Weighted Anderson clusters for the spin-1 Heisenberg distorted diamond chain

Each cell n ∈ ℤ has spins aₙ, bₙ and cₙ of length 1 (ħ = 1), and

H = Σₙ [aₙ·bₙ + cₙ·aₙ₊₁ + 2 bₙ·cₙ + 0.75 (aₙ·cₙ + bₙ·aₙ₊₁)].

Bound the ground-state energy per cell, e, by sharing each coupling among its copies in a finite cluster, equally and then optimally.

Gaps come from the printed, rounded bounds.

If the translates of K add up to H, then e is at least K's lowest level. All bounds are verified and rounded outwards. On the consecutive sites a₁, b₁, c₁, a₂ (written a₁…a₂), equal shares give

K = a₁·b₁ + c₁·a₂ + 2 b₁·c₁ + (3/4) (a₁·c₁ + b₁·a₂).

The sectors of K begin at −4.5 for total spin 0 (3 multiplets), −4.807 for 1 (6), −4.029 for 2 (6), −0.266 for 3 (3) and 5.5 for 4 (1). The lowest is a root of 16λ⁴ + 180λ³ + 672λ² + 915λ + 321. So e ≥ −4.807.

On a₁…c₂, equal shares give

K = (1/2) (a₁·b₁ + a₂·b₂) + c₁·a₂ + b₁·c₁ + b₂·c₂ + (3/8) (a₁·c₁ + a₂·c₂) + (3/4) b₁·a₂.

The lowest sectors of K begin at −5.059 for total spin 0 (15 multiplets), −5.1134 for 1 (36), −4.148 for 2 (40) and −2.784 for 3 (29). So e ≥ −5.114.

The lowest multiplet has ⟨a₁·b₁⟩ = −0.94 and ⟨a₂·b₂⟩ = −0.37; ⟨b₁·c₁⟩ = −1.05 and ⟨b₂·c₂⟩ = −1.97; ⟨a₁·c₁⟩ = −0.23 and ⟨a₂·c₂⟩ = 0.33. To first order, moving part of a positive coupling to a copy with a higher mean raises the level. Optimizing and rounding gives

K = 0.4 a₁·b₁ + 0.6 a₂·b₂ + c₁·a₂ + 1.4 b₁·c₁ + 0.6 b₂·c₂ + 0.3 a₁·c₁ + 0.45 a₂·c₂ + 0.75 b₁·a₂.

The lowest sectors of K begin at −4.752 for total spin 0, −4.753 for 1, −4.228 for 2 and −3.234 for 3. So e ≥ −4.753. This cluster's −4.751 in the table below uses the shares before rounding.

Matrix-product states of bond dimension χ give e ≤ −4.666 (χ = 2), −4.678 (χ = 4), −4.705 (χ = 8), −4.7133 (χ = 16) and −4.7136 (χ = 32 to 48). For 8 of the 14 clusters tried, picked by their results, the table has the lower bound with equal shares, that level's total spin, and the bound with optimized shares. A gap is the distance to −4.7136 as a fraction of |e| ≈ 4.7136.

cluster | spins | states | equal shares | total spin | gap | optimized | gap | time
a₁…a₂ | 4 | 81 | −4.807 | 1 | 2.0% | −4.807 | 2.0% | 0.01 s
a₁…b₂ | 5 | 243 | −5.122 | 1 | 8.7% | −4.807 | 2.0% | 0.01 s
a₁…c₂ | 6 | 729 | −5.114 | 1 | 8.5% | −4.751 | 0.79% | 0.05 s
b₁…a₃ | 6 | 729 | −5.114 | 1 | 8.5% | −4.751 | 0.79% | 0.04 s
c₁…b₃ | 6 | 729 | −6.117 | 0 | 30% | −4.799 | 1.8% | 0.04 s
a₁…a₃ | 7 | 2187 | −4.747 | 1 | 0.71% | −4.732 | 0.39% | 0.09 s
a₁…b₃ | 8 | 6561 | −4.905 | 1 | 4.1% | −4.732 | 0.39% | 0.9 s
b₁…a₄ | 9 | 19683 | −4.936 | 1 | 4.7% | −4.7234 | 0.21% | 2 s

So −4.7234 ≤ e ≤ −4.7136. The lower bound comes from the row b₁…a₄, whose shares are listed below. The cluster c₁…b₃, which cuts b₁·c₁, a₁·c₁, b₁·a₂ on the left and b₃·c₃, a₃·c₃, b₃·a₄ on the right, leaves an optimized gap of 0.0854, which is 2.3 times the 0.0374 of b₁…a₃, which cuts a₁·b₁, a₁·c₁ on the left and a₃·b₃, a₃·c₃ on the right. On a₁…a₃ optimizing gains 0.015. With the rest kept equal, reweighting aₙ·bₙ and cₙ·aₙ₊₁ alone recovers 8% of the unrounded gain; bₙ·cₙ alone, under 0.1%; aₙ·cₙ and bₙ·aₙ₊₁ alone, 23% (separate gains need not add up).

On b₁…a₄, the rounded shares below, listed from left to right, prove e ≥ −4.7234. At the optimum, some state of the lowest level gives all copies of a term one mean. The means are uncertified.

term | copies' means at equal shares | new shares | common mean at the optimum | trial state
aₙ·bₙ | −1.16, −1.16 | 0.48, 0.52 | −1.268 | −1.285
cₙ·aₙ₊₁ | −0.41, −1.01, −1.16 | 0.13, 0.64, 0.23 | −1.271 | −1.285
bₙ·cₙ | −1.96, −1.09, −1.11 | 0.14, 1.07, 0.79 | −1.275 | −1.279
aₙ·cₙ | −0.33, −0.15 | 0.36, 0.39 | 0.233 | 0.276
bₙ·aₙ₊₁ | 0.37, −0.07, −0.12 | 0.11, 0.44, 0.2 | 0.255 | 0.276

Periodic rings have the uncertified energies per cell −4.7417 for 2 cells (below [−4.7234, −4.7136]) and −4.7107 for 3 (above).

With coupling J on aₙ·cₙ and bₙ·aₙ₊₁, the cluster a₁…c₂ has these rounded best shares. The upper bounds use χ ≤ 16.

J | equal-share bound | shares of aₙ·bₙ | bₙ·cₙ | aₙ·cₙ | e ≥ | e ≤
0.375 | −5.381 | 0.5, 0.5 | 1.5, 0.5 | 0.25, 0.125 | −5.175 | −5.126
1.125 | −5.797 | 0.5, 0.5 | 1.25, 0.75 | 0.5, 0.625 | −5.229 | −5.019
1.5 | −6.812 | 0.25, 0.75 | 1.25, 0.75 | 0.5, 1 | −5.996 | −5.902
2.25 | −9.099 | 0.5, 0.5 | 1.75, 0.25 | 0.75, 1.5 | −8.042 | −7.923